Temple's inequality for the three-state quantum Potts model on a tetrahedron

The bonds ⟨ij⟩ are 1–2, 1–3, 1–4, 2–3, 2–4, 3–4. Each site has one of three colours. A bond with equal colours has energy J, and each change of one site's colour has amplitude −h. Enclose the lowest eigenvalue E₀ for
  (a) J = −1; h = 1
  (b) J = −6; h = 1
  (c) J = 2; h = 3

Bounds on energies and overlaps are rounded outwards (lower ones down, upper ones up). Percentages come from the rounded numbers as printed.

(a) No off-diagonal element is positive, so by Perron–Frobenius some ground state is nonnegative and has every symmetry. Up to the site permutations (1 2 3 4) and (1 2), and renaming the colours, the amplitudes (with their weights) are ψ₁ on AAAA (3), ψ₂ on AAAB (24), ψ₃ on AABB (18), ψ₄ on AABC (36). The weight w counts the configurations that share an amplitude. H is symmetric for the squared norm Σ wψ², and ⟨H⟩ = Σ wψ(Hψ)/Σ wψ². On the amplitudes, H acts as
  (Hψ)₁ = −6ψ₁ − 8ψ₂
  (Hψ)₂ = −ψ₁ − 4ψ₂ − 3ψ₃ − 3ψ₄
  (Hψ)₃ = −4ψ₂ − 2ψ₃ − 4ψ₄
  (Hψ)₄ = −2ψ₂ − 2ψ₃ − 5ψ₄

Delete row and column 2. What is left maps (1, 1, 1) to (−6, −6, −7), so none of its levels is below the smallest entry-by-entry ratio of the second vector to the first (Barta). By interlacing, the second level of these equations is at least β = −7. Then ⟨(H − E₀)(H − β)⟩ ≥ 0 gives E₀ ≥ ⟨H⟩ − σ²/(β − ⟨H⟩), for a state of variance σ² with ⟨H⟩ < β (Temple), while E₀ ≤ ⟨H⟩.

ψ = (2, 1, 1, 1) has Hψ = (−20, −12, −10, −9), and
  ⟨ψ|ψ⟩ = 12 + 24 + 18 + 36 = 90
  ⟨ψ|Hψ⟩ = −120 − 288 − 180 − 324 = −912
  ⟨Hψ|Hψ⟩ = 1200 + 3456 + 1800 + 2916 = 9372
So ⟨H⟩ = −912/90 = −152/15 ≤ −10.1333 and σ² = 9372/90 − (912/90)² ≈ 1.4489. In terms of the three sums, Temple's bound is (β⟨ψ|Hψ⟩ − ⟨Hψ|Hψ⟩)/(β⟨ψ|ψ⟩ − ⟨ψ|Hψ⟩), so E₀ ≥ [−7·(−912) − 9372]/[−7·90 + 912] = −498/47 ≥ −10.5958.

ψ = (11, 6, 5, 4) has Hψ = (−114, −62, −50, −42), and
  ⟨ψ|ψ⟩ = 363 + 864 + 450 + 576 = 2253
  ⟨ψ|Hψ⟩ = −3762 − 8928 − 4500 − 6048 = −23238
  ⟨Hψ|Hψ⟩ = 38988 + 92256 + 45000 + 63504 = 239748
So ⟨H⟩ = −23238/2253 = −7746/751 ≤ −10.3142 and σ² = 239748/2253 − (23238/2253)² ≈ 0.0291. Then E₀ ≥ [−7·(−23238) − 239748]/[−7·2253 + 23238] ≥ −10.3231. This state's squared overlap with the ground state is at least (β − ⟨H⟩)/(β − E₀) (Eckart), and so by the lower bound at least 0.997.

Hence −10.3231 ≤ E₀ ≤ −10.3142, a gap of 0.21% of the trial energy's depth below the best unsymmetrized configuration (at −6). Numerically (uncertified) E₀ ≈ −10.31719, so the lower bound has 66% of the slack.

(b) Now
  (Hψ)₁ = −36ψ₁ − 8ψ₂
  (Hψ)₂ = −ψ₁ − 19ψ₂ − 3ψ₃ − 3ψ₄
  (Hψ)₃ = −4ψ₂ − 12ψ₃ − 4ψ₄
  (Hψ)₄ = −2ψ₂ − 2ψ₃ − 10ψ₄

Delete row and column 1. What is left maps (3, 2, 1) to (−66, −40, −20), so β = −22.

ψ = (1, 0, 0, 0) has Hψ = (−36, −1, 0, 0), and
  ⟨ψ|ψ⟩ = 3
  ⟨ψ|Hψ⟩ = −108
  ⟨Hψ|Hψ⟩ = 3888 + 24 = 3912
So ⟨H⟩ = −108/3 = −36 and σ² = 3912/3 − (108/3)² = 8. Then E₀ ≥ [−22·(−108) − 3912]/[−22·3 + 108] = −256/7 ≥ −36.5715.

ψ = (16, 1, 0, 0) has Hψ = (−584, −35, −4, −2), and
  ⟨ψ|ψ⟩ = 768 + 24 = 792
  ⟨ψ|Hψ⟩ = −28032 − 840 = −28872
  ⟨Hψ|Hψ⟩ = 1023168 + 29400 + 288 + 144 = 1053000
So ⟨H⟩ = −28872/792 = −401/11 ≤ −36.4545 and σ² = 1053000/792 − (28872/792)² ≈ 0.6116. Then E₀ ≥ [−22·(−28872) − 1053000]/[−22·792 + 28872] = −5803/159 ≥ −36.4969. This state's squared overlap with the ground state is at least 0.997.

Hence −36.4969 ≤ E₀ ≤ −36.4545, a gap of 9.3% of the trial energy's depth below the best unsymmetrized configuration (at −36). Numerically E₀ ≈ −36.4796, so the upper bound has 59% of the slack.

(c) Now
  (Hψ)₁ = 12ψ₁ − 24ψ₂
  (Hψ)₂ = −3ψ₁ + 3ψ₂ − 9ψ₃ − 9ψ₄
  (Hψ)₃ = −12ψ₂ + 4ψ₃ − 12ψ₄
  (Hψ)₄ = −6ψ₂ − 6ψ₃ − 10ψ₄

Delete row and column 4. What is left maps (5, 4, 4) to (−36, −39, −32), so β = −39/4.

ψ = (2, 3, 3, 4) has Hψ = (−48, −60, −72, −76), and
  ⟨ψ|ψ⟩ = 12 + 216 + 162 + 576 = 966
  ⟨ψ|Hψ⟩ = −288 − 4320 − 3888 − 10944 = −19440
  ⟨Hψ|Hψ⟩ = 6912 + 86400 + 93312 + 207936 = 394560
So ⟨H⟩ = −19440/966 = −3240/161 ≤ −20.1242 and σ² = 394560/966 − (19440/966)² ≈ 3.4628. Then E₀ ≥ [−(39/4)·(−19440) − 394560]/[−(39/4)·966 + 19440] = −2680/131 ≥ −20.4581.

ψ = (6, 8, 9, 10) has Hψ = (−120, −165, −180, −202), and
  ⟨ψ|ψ⟩ = 108 + 1536 + 1458 + 3600 = 6702
  ⟨ψ|Hψ⟩ = −2160 − 31680 − 29160 − 72720 = −135720
  ⟨Hψ|Hψ⟩ = 43200 + 653400 + 583200 + 1468944 = 2748744
So ⟨H⟩ = −135720/6702 ≤ −20.2506 and σ² = 2748744/6702 − (135720/6702)² ≈ 0.0482. Then E₀ ≥ [−(39/4)·(−135720) − 2748744]/[−(39/4)·6702 + 135720] ≥ −20.2553. This state's squared overlap with the ground state is at least 0.999.

Hence −20.2553 ≤ E₀ ≤ −20.2506, a gap of 0.021% of the trial energy's depth below the best unsymmetrized configuration (at 2). Numerically E₀ ≈ −20.25214, so the lower bound has 67% of the slack.